Bounding H² instead of H: an Ising model with transverse fields on some sites on a triangle

Each site has a spin ½ with Pauli matrices X, Y, Z, and a string is a product of these. Enclose the lowest eigenvalue E₀ of
  (a) H = −3Z₁Z₂ − 3Z₁Z₃ + Z₂Z₃ − X₁ − X₂
  (b) H = −Z₁Z₂ − Z₁Z₃ − Z₂Z₃ − 4X₁ − 2X₃
  (c) H = Z₁Z₂ + Z₁Z₃ + Z₂Z₃ − X₁ − X₃

Bounds, including intermediate ones, are rounded outwards (lower ones down, upper ones up). Percentages come from the rounded numbers as printed.

(a) A sum Σ aP of mutually anticommuting strings squares to Σ a², so it is at least −√(Σ a²). Splitting the terms into such groups,
  −X₁ − 3Z₁Z₃ ≥ −√(1 + 9) = −√10
  −X₂ − 3Z₁Z₂ ≥ −√(1 + 9) = −√10
  Z₂Z₃ ≥ −1
and E₀ ≥ −1 − 2√10 ≥ −7.3246.

In H², only commuting pairs leave cross terms:
  2(−3Z₁Z₂)(−3Z₁Z₃) = 18Z₂Z₃
  2(−3Z₁Z₂)(Z₂Z₃) = −6Z₁Z₃
  2(−3Z₁Z₃)(Z₂Z₃) = −6Z₁Z₂
  2(−3Z₁Z₃)(−X₂) = 6Z₁X₂Z₃
  2(Z₂Z₃)(−X₁) = −2X₁Z₂Z₃
  2(−X₁)(−X₂) = 2X₁X₂
So H² = 21 + 18Z₂Z₃ − 6Z₁Z₃ − 6Z₁Z₂ + 6Z₁X₂Z₃ − 2X₁Z₂Z₃ + 2X₁X₂. Shifting H cancels Z₂Z₃: (H − 9)² = 102 + 48Z₁Z₃ + 48Z₁Z₂ + 6Z₁X₂Z₃ − 2X₁Z₂Z₃ + 2X₁X₂ + 18X₁ + 18X₂.

Grouping again,
  18X₁ + 48Z₁Z₃ ≤ √(324 + 2304) = 6√73
  18X₂ + 48Z₁Z₂ − 2X₁Z₂Z₃ ≤ √(324 + 2304 + 4) = 2√658
  2X₁X₂ + 6Z₁X₂Z₃ ≤ √(4 + 36) = 2√10
Thus (H − 9)² ≤ 102 + 2√10 + 6√73 + 2√658 and E₀ ≥ −5.5222.

For an upper bound, start from the uniform mixture with Z₁Z₂ = Z₁Z₃ = 1. With c = cos θ and s = sin θ, U = exp(iθG/2) has U†PU = cP + i·sPG if P anticommutes with G. Apply U in turn for
  G = Z₁Y₂, c₁ = 15/17, s₁ = −8/17
  G = Y₁Z₃, c₂ = 40/41, s₂ = −9/41
Only products of the fixed strings have nonzero means in the starting state, so ⟨Z₁Z₂⟩ = c₁c₂ = 600/697, ⟨Z₁Z₃⟩ = c₂ = 40/41, ⟨Z₂Z₃⟩ = c₁ = 15/17, ⟨X₁⟩ = −s₂ = 9/41, ⟨X₂⟩ = −s₁ = 8/17. This gives ⟨H⟩ = −3·(600/697) − 3·(40/41) + 15/17 − 9/41 − 8/17 = −218/41 ≤ −5.3170.

Hence −5.5222 ≤ E₀ ≤ −5.3170, a gap of 3.9% of the trial energy's depth below the spectrum's mean (at 0). Numerically (uncertified) E₀ ≈ −5.3358, so the lower bound has 91% of the slack.

(b) Grouping the terms,
  −4X₁ − Z₁Z₂ ≥ −√(16 + 1) = −√17
  −2X₃ − Z₁Z₃ ≥ −√(4 + 1) = −√5
  −Z₂Z₃ ≥ −1
and E₀ ≥ −1 − √5 − √17 ≥ −7.3592.

The cross terms are
  2(−Z₁Z₂)(−Z₁Z₃) = 2Z₂Z₃
  2(−Z₁Z₂)(−Z₂Z₃) = 2Z₁Z₃
  2(−Z₁Z₂)(−2X₃) = 4Z₁Z₂X₃
  2(−Z₁Z₃)(−Z₂Z₃) = 2Z₁Z₂
  2(−Z₂Z₃)(−4X₁) = 8X₁Z₂Z₃
  2(−4X₁)(−2X₃) = 16X₁X₃
So H² = 23 + 2Z₂Z₃ + 2Z₁Z₃ + 4Z₁Z₂X₃ + 2Z₁Z₂ + 8X₁Z₂Z₃ + 16X₁X₃.

Grouping again,
  2Z₁Z₂ + 16X₁X₃ + 8X₁Z₂Z₃ ≤ √(4 + 256 + 64) = 18
  4Z₁Z₂X₃ + 2Z₁Z₃ ≤ √(16 + 4) = 2√5
  2Z₂Z₃ ≤ 2
Thus H² ≤ 43 + 2√5 and E₀ ≥ −6.8901.

Squaring once more helps. B = H² − 23 has B² = 348 + 8Z₁Z₂ + 8Z₁Z₃ + 32X₁ + 8Z₂Z₃ + 16X₃, where
  32X₁ + 8Z₁Z₂ ≤ √(1024 + 64) = 8√17
  16X₃ + 8Z₁Z₃ ≤ √(256 + 64) = 8√5
  8Z₂Z₃ ≤ 8
so B ≤ 20.1712 and E₀ ≥ −6.5705.

For an upper bound, take the state (unnormalized, with Z = 1 on ↑):
  6|↑↑↑⟩ + 3|↑↑↓⟩ + 4|↓↑↑⟩ + 3|↓↑↓⟩ on sites 1, 2 and 3, with ⟨X₁⟩ = 33/35, ⟨X₃⟩ = 6/7, ⟨Z₁Z₂⟩ = ⟨Z₁Z₃⟩ = 2/7, ⟨Z₂Z₃⟩ = 17/35
This gives ⟨H⟩ = −2/7 − 2/7 − 17/35 − 4·(33/35) − 2·(6/7) = −229/35 ≤ −6.5428.

Hence −6.5705 ≤ E₀ ≤ −6.5428, a gap of 0.42% of the trial energy's depth below the spectrum's mean (at 0). Numerically E₀ ≈ −6.5583, so the upper bound has 56% of the slack.

(c) Grouping the terms,
  −X₁ + Z₁Z₂ ≥ −√(1 + 1) = −√2
  −X₃ + Z₁Z₃ ≥ −√(1 + 1) = −√2
  Z₂Z₃ ≥ −1
and E₀ ≥ −1 − 2√2 ≥ −3.8285.

The cross terms are
  2(Z₁Z₂)(Z₁Z₃) = 2Z₂Z₃
  2(Z₁Z₂)(Z₂Z₃) = 2Z₁Z₃
  2(Z₁Z₂)(−X₃) = −2Z₁Z₂X₃
  2(Z₁Z₃)(Z₂Z₃) = 2Z₁Z₂
  2(Z₂Z₃)(−X₁) = −2X₁Z₂Z₃
  2(−X₁)(−X₃) = 2X₁X₃
So H² = 5 + 2Z₂Z₃ + 2Z₁Z₃ − 2Z₁Z₂X₃ + 2Z₁Z₂ − 2X₁Z₂Z₃ + 2X₁X₃. Shifting H cancels Z₂Z₃, Z₁Z₃ and Z₁Z₂: (H − 1)² = 6 − 2Z₁Z₂X₃ − 2X₁Z₂Z₃ + 2X₁X₃ + 2X₁ + 2X₃.

Grouping again,
  2X₃ − 2X₁Z₂Z₃ ≤ √(4 + 4) = 2√2
  2X₁X₃ − 2Z₁Z₂X₃ ≤ √(4 + 4) = 2√2
  2X₁ ≤ 2
Thus (H − 1)² ≤ 8 + 4√2 and E₀ ≥ −2.6956.

For an upper bound, take the state:
  |↑↑↑⟩ + 3|↑↑↓⟩ + 3|↓↑↑⟩ + 4|↓↑↓⟩ on sites 1, 2 and 3, with ⟨X₁⟩ = ⟨X₃⟩ = 6/7, ⟨Z₁Z₂⟩ = ⟨Z₂Z₃⟩ = −3/7, ⟨Z₁Z₃⟩ = −1/35
This gives ⟨H⟩ = −3/7 − 1/35 − 3/7 − 6/7 − 6/7 = −13/5 = −2.6.

Hence −2.6956 ≤ E₀ ≤ −2.6, a gap of 3.7% of the trial energy's depth below the spectrum's mean (at 0). Numerically E₀ ≈ −2.6039, so the lower bound has 96% of the slack.